Five strictly correlated electrons in a Gaussian dot with a dome-shaped core

In the continuous plane, five electrons have a density ρ that is the sum of a part ∝ (1 − r²/4)^(3/2) for r < 2, holding 3, and a part ∝ exp(−r²/4), holding 2. Pairs at distance d repel with w = 1/d. V is the least mean repulsion of any plan, a joint distribution of the 5 positions with density ρ.

Bounds on V and on integrals are rounded outwards (lower ones down, upper ones up), and percentages come from the printed numbers unless stated otherwise. The tangent's constant term is rounded down.

For a closed-form bound, project each position stereographically to a unit vector X in three dimensions, with r = 1.1 on the equator. Then 1/d = cc′/|X − X′| for c² = 2.2/(1.21 + r²). By its tangent in |X − X′|² near 1.6², 1/|X − X′| is at least 0.6933 + 0.2441 X·X′. The pair sums are squares of Σc and ΣcX less self-terms, and a mean square is at least the squared mean. With ∫ρc ≥ 4.593, ∫ρc² ≤ 4.513 and |∫ρcX| ≥ 0.53, this gives V ≥ ½[0.6933(4.593² − 4.513) + 0.2441(0.53² − 4.513)] ≥ 5.23.

Upper bounds. The mean number N(r) within r is 1, 2, … at r = 0.676, 1.01, 1.32, 1.76. Cut ρ into 2000 thin annuli of equal weight, deal them into 400 equally likely configurations, optimize each one's angles and rotate it at random. Placing electrons at N(r) = t, 1 + t, 2 + t, … for 0 < t < 1 gives V ≤ 5.4413, the zigzag t, 2 − t, 2 + t, 4 − t, 4 + t gives 5.3732, and annealing the deal gives 5.3641 (5 s).

Lower bounds. Suppose w ≥ g = u(r) + u(r′) + Σ_{l≤L} K_l(r, r′) cos lθ at all radii and mutual angles θ, where each kernel K_l is positive semidefinite. Summed over all pairs and self-pairs, its term is a sum of squared multipole moments, which average at least those of ρ (zero for l > 0). So V ≥ 4∫ρu + ½∬ρρK₀ − ½Σ∫ρK_l(r, r). A semidefinite program finds g in 18 radial splines, and interval arithmetic checks it everywhere, lowering it slightly where needed. Gaps to the best plan are relative to its repulsion:
L | unknowns | V ≥ | gap | time | g at r = r′ = 1.2
0 | 171 | 4.3982 | 18% | 5 s | 0.417
1 | 342 | 5.2332 | 2.4% | 7 s | 0.577 + 0.201 cos θ
2 | 513 | 5.3566 | 0.14% | 9 s | 0.651 + 0.297 cos θ + 0.062 cos 2θ
3 | 684 | 5.3572 | 0.13% | 9 s | 0.657 + 0.306 cos θ + 0.068 cos 2θ + 0.002 cos 3θ
4 | 855 | no gain | 0.13% | 12 s | 0.656 + 0.306 cos θ + 0.067 cos 2θ + 0.002 cos 3θ
Terms of g under 0.0005 in size are left out.

So 5.3572 ≤ V ≤ 5.3641. What follows is uncertified. In the best plan, multipole fluctuations account for 2% of the unrounded gap (l = 0), 23% (l = 1), 3% (l = 2) and 5% (l = 3). The rest is any other l, w − g on the plan's pairs, and discretization.

The bound's derivative approximates the Kantorovich potential v = δV/δρ; a trap −v would balance the repulsion. The last three columns are averages over the best plan, for an electron at r and for the count within r:
r | N(r) | ρ | v − v(3) | r² × outward force | distance to nearest neighbour | count's variance
0.29 | 0.20 | 0.73 | 2.18 | 0.05 | 1.3 | 0.16
0.51 | 0.59 | 0.69 | 2.02 | 0.22 | 1.3 | 0.24
0.7 | 1.07 | 0.63 | 1.84 | 0.53 | 1.3 | 0.06
0.86 | 1.54 | 0.57 | 1.66 | 0.85 | 1.3 | 0.25
1 | 1.98 | 0.51 | 1.50 | 1.16 | 1.3 | 0.42
1.2 | 2.62 | 0.42 | 1.28 | 1.58 | 1.4 | 0.31
1.3 | 2.93 | 0.37 | 1.17 | 1.78 | 1.4 | 0.26
1.5 | 3.48 | 0.26 | 0.966 | 2.16 | 1.5 | 0.27
1.7 | 3.91 | 0.16 | 0.780 | 2.49 | 1.6 | 0.25
2.2 | 4.40 | 0.047 | 0.408 | 3.11 | 1.9 | 0.24
3 | 4.79 | 0.017 | 0 | 3.60 | 2.5 | 0.17

How closely the rounded series for g follow w at r = r′ = 1.2:
θ | w | L = 1 | L = 2 | L = 3
15° | 3.192 | 0.771 | 0.992 | 1.013
30° | 1.610 | 0.751 | 0.939 | 0.956
45° | 1.089 | 0.719 | 0.861 | 0.872
60° | 0.833 | 0.678 | 0.769 | 0.774
75° | 0.684 | 0.629 | 0.674 | 0.676
90° | 0.589 | 0.577 | 0.589 | 0.589
105° | 0.525 | 0.525 | 0.520 | 0.520
120° | 0.481 | 0.477 | 0.472 | 0.472
150° | 0.431 | 0.403 | 0.425 | 0.426
180° | 0.417 | 0.376 | 0.416 | 0.417

Each program's dual is a relaxed pair distribution. In any plan 5 + 2⟨Σ_{i<j} cos lθ⟩ is a mean square, but these distributions need to keep it nonnegative only for l ≤ L:
l | L = 1 | L = 2 | L = 3 | plan
1 | 0.4 | 0.5 | 0.5 | 0.7
2 | −9 | 0.8 | 0.9 | 0.7
3 | 14 | −1.2 | 0.8 | 1.1
4 | 11 | 17 | 15 | 16
5 | −5 | −0.2 | 0.8 | 2.1
6 | 7 | 7 | 7 | 2.5

Some of the plan's configurations, as radii and angles from the outermost, with their repulsion before rounding:
1.8 at 0°, 1.5 at 95°, 1.3 at 270°, 1.1 at 182°, 0.21 at 17°: repulsion 5.59
2.2 at 0°, 1.5 at 98°, 1.3 at 270°, 0.89 at 182°, 0.36 at 12°: repulsion 5.47
2.5 at 0°, 1.5 at 104°, 1.1 at 275°, 0.82 at 186°, 0.47 at 22°: repulsion 5.35
2.5 at 0°, 1.7 at 119°, 0.94 at 288°, 0.81 at 194°, 0.56 at 47°: repulsion 5.33
3.5 at 0°, 1.4 at 109°, 1.1 at 281°, 0.71 at 191°, 0.64 at 23°: repulsion 5.11